Inner projections for two particles on a 4-sphere, with van der Waals repulsion

Two spin-½ fermions on the surface of a 4-sphere in ℝ⁵ have H = −½(∇₁² + ∇₂²) + V, with V = 20/r⁶ along the chord r, for unit radius. E is the second level of symmetry ³Pᵉ, whose states are functions of r times x₁y₂ − x₂y₁.

Bounds are rounded outwards (lower ones down, upper ones up). Gaps come from the printed numbers.

Write the state as f(r) times the free state with orbital momenta 1 and 1. On f, H = 4 + K + V, and means ⟨…⟩ have the weight r⁵(4 − r²)² on [0, 2]. Here Krᵏ = ¼k(k + 10) rᵏ − k(k + 4) rᵏ⁻², so Kr = −5/r + (11/4)r, Kr² = −12 + 6r² and Kr³ = −21r + (39/4)r³. Its levels are 0, 6, 14, 24, … ⟨Krᵏ⟩ = 0 and ⟨r⟩ = 320/231 give ⟨r⁻¹⟩ = 16/21, ⟨r²⟩ = 2, ⟨r³⟩ = 1280/429, ⟨r⁴⟩ = 32/7, ⟨r⁵⟩ = 1024/143, ⟨r⁶⟩ = 80/7, ⟨r⁷⟩ = 4096/221, ⟨r⁸⟩ = 640/21, ⟨r⁹⟩ = 16384/323, ⟨r¹⁰⟩ = 256/3, ⟨r¹¹⟩ = 327680/2261 and ⟨r¹²⟩ = 8192/33.

Schwarz's inequality gives V ≥ |g⟩⟨g|/⟨g²/V⟩ for any g. Choosing g = (K − ε)f makes this weaker repulsion solvable: it lifts as many of K's levels above ε as the quadratic form G = ⟨fg⟩ + ⟨g²/V⟩ has negative directions. Try f = 1 − (1/2)r², with Kf = 6 − 3r² and 1/V = r⁶/20:
⟨f²⟩ = ⟨1 − r² + (1/4)r⁴⟩ = 1 − 2 + 8/7 = 1/7
⟨r⁶f²⟩ = ⟨r⁶ − r⁸ + (1/4)r¹⁰⟩ = 80/7 − 640/21 + 64/3 = 16/7.
So G = (4/35)(ε − 6)² − (1/7)(ε − 6), negative from 6.000 to 7.250. Hence E − 4 ≥ 7.250.

At ε = 12.471, one of two levels must be lifted:
f = 1 − 4.103r + 5.072r² − 1.803r³
g = 20.515/r − 73.335 + 77.748263r − 32.820912r² + 4.905963r³
⟨fg⟩ ≈ −0.208694
⟨g²/V⟩ ≈ 0.208648.
G ≈ −0.000046 < 0, so E − 4 ≥ 12.471. Bazley's projection on 2, 3, 4, 8 and 16 of K's eigenfunctions gives 9.852, 12.314, 12.320, 12.5087 and 12.510792.

Building f from the first n of 1, r, r², …, with Rayleigh–Ritz in r, r², r³, …, encloses E − 4. Gaps are relative to V's shift of this level, about 6.51.
n | lower | upper | gap | time
3 | 10.74 | 15.78 | 77% | 10 ms
4 | 12.47 | 12.61 | 2.2% | 10 ms
6 | 12.494 | 12.530 | 0.55% | 20 ms
8 | 12.5086 | 12.5155 | 0.11% | 40 ms
12 | 12.51075 | 12.51089 | 0.0022% | 70 ms
16 | 12.5108042 | 12.5108122 | 0.00012% | 0.12 s
24 | 12.510805831 | 12.510805850 | 2.9×10⁻⁷% | 0.27 s
So 16.510805831 ≤ E ≤ 16.510805850.